Do the charges −1, −1 and 3/2 bind at masses 1, 2/3 and 1/2?

In the 3D continuum (ħ = 1), three particles with masses 1, 2/3 and 1/2 and charges −1, −1 and 3/2 have
H = p₁²/2 + 3p₂²/4 + p₃² + 1/r₁₂ − 3/(2r₁₃) − 3/(2r₂₃).
E is the bottom of the spectrum at zero total momentum.

Final and intermediate bounds are rounded outwards (lower ones down, upper ones up), with their coefficients rounded in the safe direction. Percentages come from the printed numbers.

1. The threshold. The atom 13 has reduced mass 1/3 and energy −3/8 and the atom 23 has reduced mass 2/7 and energy −9/28, so binding means E < −3/8. Far away, particle 2 feels −1/(2r), which guarantees some binding but not how much.

2. One exponential. Any state's mean energy bounds E from above. Put r₁₂ = x + y, r₁₃ = x + z, r₂₃ = y + z, with volume r₁₂r₁₃r₂₃ dx dy dz. For the weight exp(−αx − βy − γz), let Π = αβγ. In units of 1/Π³, the overlap (the integral of 1) is 2(α + β + γ)(αβ + αγ + βγ) − 4Π, and the integral of 1/r₁₂ is 2α²β² + (α + β + γ)Π. By parts, ψ = e^(−F) has ⟨p²⟩ = ⟨∇²F⟩/2. Between two exponentials with exponents a, b and a′, b′ at a particle, its p² gives (a + b)(a′ + b′) − (ab′ + a′b)(1 − cos θ), with θ the angle there, and the integral of 1 − cos θ₁ is 4α²(β + γ). Take ψ = exp(−r₁₂/2 − 5r₁₃ − 3r₂₃).
ψ² has (α, β, γ) = (11, 7, 16), Π = 1232 and overlap 2·34·365 − 4·1232 = 19892. 1/r₁₂ gives 2·77² + 41888 = 53746, 1/r₁₃ gives 2·176² + 41888 = 103840 and 1/r₂₃ gives 2·112² + 41888 = 66976.
Then p₁² gives (1/2)·53746 + 5·103840 = 546073, p₂² gives (1/2)·53746 + 3·66976 = 227801 and p₃² gives 5·103840 + 3·66976 = 720128. The kinetic energy is (1/2)·546073 + (3/4)·227801 + 720128 = 4656061/4 and the net attraction is −53746 + (3/2)·103840 + (3/2)·66976 = 202478.
Multiplying the exponents by λ gives ⟨H⟩ ≤ 58.5168λ² − 10.1788λ. At λ ≈ 0.08697, E ≤ −10.1788²/(4·58.5168) ≤ −0.44264. That is 18.0% below −3/8.

3. Two exponentials. Take ψ = φ + 0.9χ, with φ = exp(−r₁₂ − 7r₁₃ − 2r₂₃) and χ = exp(−4r₁₃ − 7r₂₃).
φ² has (α, β, γ) = (16, 6, 18), Π = 1728 and overlap 2·40·492 − 4·1728 = 32448. 1/r₁₂ gives 2·96² + 69120 = 87552, 1/r₁₃ gives 2·288² + 69120 = 235008 and 1/r₂₃ gives 2·108² + 69120 = 92448.
Then p₁² gives 87552 + 7·235008 = 1732608, p₂² gives 87552 + 2·92448 = 272448 and p₃² gives 7·235008 + 2·92448 = 1829952. The kinetic energy is (1/2)·1732608 + (3/4)·272448 + 1829952 = 2900592 and the net attraction is −87552 + (3/2)·235008 + (3/2)·92448 = 403632.
φχ has (α, β, γ) = (12, 10, 20), Π = 2400 and overlap 2·42·560 − 4·2400 = 37440. 1/r₁₂ gives 2·120² + 100800 = 129600, 1/r₁₃ gives 2·240² + 100800 = 216000 and 1/r₂₃ gives 2·200² + 100800 = 180800. The three 1 − cos θ give 17280, 12800 and 35200.
Then p₁² gives 32·37440 − 4·17280 = 1128960, p₂² gives 21·37440 − 7·12800 = 696640 and p₃² gives 99·37440 − 57·35200 = 1700160. The kinetic energy is (1/2)·1128960 + (3/4)·696640 + 1700160 = 2787120 and the net attraction is −129600 + (3/2)·216000 + (3/2)·180800 = 465600.
χ² has (α, β, γ) = (8, 14, 22), Π = 2464 and overlap 2·44·596 − 4·2464 = 42592. 1/r₁₂ gives 2·112² + 108416 = 133504, 1/r₁₃ gives 2·176² + 108416 = 170368 and 1/r₂₃ gives 2·308² + 108416 = 298144.
Then p₁² gives 4·170368 = 681472, p₂² gives 7·298144 = 2087008 and p₃² gives 4·170368 + 7·298144 = 2768480. The kinetic energy is (1/2)·681472 + (3/4)·2087008 + 2768480 = 4674472 and the net attraction is −133504 + (3/2)·170368 + (3/2)·298144 = 569264.
Relative to φ², the other two have the weights 1.8·(18/25)³ = 0.6718464 and 0.81·(54/77)³ ≈ 0.2793792. The sums are about 69501.2 for the norm, 6079060 for the kinetic energy and 875484 for the attraction.
Multiplying the exponents by λ gives ⟨H⟩ ≤ 87.4670λ² − 12.5966λ. At λ ≈ 0.07201, E ≤ −12.5966²/(4·87.4670) ≤ −0.45352.

Result: E ≤ −0.45352. The system is bound by at least 0.45352 − 3/8 = 0.07852, or about 20.9% of the atom's binding energy. A large basis gives −0.46375 (uncertified), so the proof finds about 88% of the binding.
Step 3's state has ⟨1/r₁₂⟩ ≤ 0.220, ⟨1/r₁₃⟩ ≈ 0.443 and ⟨1/r₂₃⟩ ≈ 0.308. So it stays below −3/8 while the coefficient of 1/r₁₂ is under 1 + 0.07852/0.220 ≥ 1.35.

Second case. Three particles with masses 1, 2/3 and 1/2 and charges −1, −0.95 and 3/2 have
H = p₁²/2 + 3p₂²/4 + p₃² + 0.95/r₁₂ − 3/(2r₁₃) − 1.425/r₂₃.

1. The threshold. The atom 13 has reduced mass 1/3 and energy −3/8 and the atom 23 has reduced mass 2/7 and energy −3249/11200, so binding means E < −3/8. Far away, particle 2 feels −0.475/r, which guarantees some binding but not how much.

2. One exponential. Take ψ = exp(−r₁₂/2 − 5r₁₃ − 5r₂₃/2).
ψ² has (α, β, γ) = (11, 6, 15), Π = 990 and overlap 2·32·321 − 4·990 = 16584. 1/r₁₂ gives 2·66² + 31680 = 40392, 1/r₁₃ gives 2·165² + 31680 = 86130 and 1/r₂₃ gives 2·90² + 31680 = 47880.
Then p₁² gives (1/2)·40392 + 5·86130 = 450846, p₂² gives (1/2)·40392 + (5/2)·47880 = 139896 and p₃² gives 5·86130 + (5/2)·47880 = 550350. The kinetic energy is (1/2)·450846 + (3/4)·139896 + 550350 = 880695 and the net attraction is −0.95·40392 + (3/2)·86130 + 1.425·47880 = 159051.6.
Multiplying the exponents by λ gives ⟨H⟩ ≤ 53.1052λ² − 9.59066λ. At λ ≈ 0.09030, E ≤ −9.59066²/(4·53.1052) ≤ −0.43301. That is 15.5% below −3/8.

3. Two exponentials. Take ψ = φ + 2χ/3, with φ = exp(−4r₁₃ − 5r₂₃) and χ = exp(−r₁₂ − 6r₁₃ − r₂₃).
φ² has (α, β, γ) = (8, 10, 18), Π = 1440 and overlap 2·36·404 − 4·1440 = 23328. 1/r₁₂ gives 2·80² + 51840 = 64640, 1/r₁₃ gives 2·144² + 51840 = 93312 and 1/r₂₃ gives 2·180² + 51840 = 116640.
Then p₁² gives 4·93312 = 373248, p₂² gives 5·116640 = 583200 and p₃² gives 4·93312 + 5·116640 = 956448. The kinetic energy is (1/2)·373248 + (3/4)·583200 + 956448 = 1580472 and the net attraction is −0.95·64640 + (3/2)·93312 + 1.425·116640 = 244772.
φχ has (α, β, γ) = (11, 7, 16), Π = 1232 and overlap 2·34·365 − 4·1232 = 19892. 1/r₁₂ gives 2·77² + 41888 = 53746, 1/r₁₃ gives 2·176² + 41888 = 103840 and 1/r₂₃ gives 2·112² + 41888 = 66976. The three 1 − cos θ give 11132, 5292 and 18432.
Then p₁² gives 28·19892 − 4·11132 = 512448, p₂² gives 10·19892 − 5·5292 = 172460 and p₃² gives 63·19892 − 34·18432 = 626508. The kinetic energy is (1/2)·512448 + (3/4)·172460 + 626508 = 1012077 and the net attraction is −0.95·53746 + (3/2)·103840 + 1.425·66976 = 200142.1.
χ² has (α, β, γ) = (14, 4, 14), Π = 784 and overlap 2·32·308 − 4·784 = 16576. 1/r₁₂ gives 2·56² + 25088 = 31360, 1/r₁₃ gives 2·196² + 25088 = 101920 and 1/r₂₃ gives 2·56² + 25088 = 31360.
Then p₁² gives 31360 + 6·101920 = 642880, p₂² gives 31360 + 31360 = 62720 and p₃² gives 6·101920 + 31360 = 642880. The kinetic energy is (1/2)·642880 + (3/4)·62720 + 642880 = 1011360 and the net attraction is −0.95·31360 + (3/2)·101920 + 1.425·31360 = 167776.
Relative to φ², the other two have the weights (4/3)·(90/77)³ ≈ 2.129090 and (4/9)·(90/49)³ ≈ 2.753955. The sums are about 111329.4 for the norm, 6520515 for the kinetic energy and 1132940 for the attraction.
Multiplying the exponents by λ gives ⟨H⟩ ≤ 58.5696λ² − 10.1764λ. At λ ≈ 0.08687, E ≤ −10.1764²/(4·58.5696) ≤ −0.44203.

Result: E ≤ −0.44203. The system is bound by at least 0.44203 − 3/8 = 0.06703, or about 17.9% of the atom's binding energy. A large basis gives −0.45128 (uncertified), so the proof finds about 88% of the binding.
Step 3's state has ⟨1/r₁₂⟩ ≤ 0.208, ⟨1/r₁₃⟩ ≈ 0.464 and ⟨1/r₂₃⟩ ≈ 0.270. So it stays below −3/8 while the coefficient of 1/r₁₂ is under 0.95 + 0.06703/0.208 ≥ 1.27.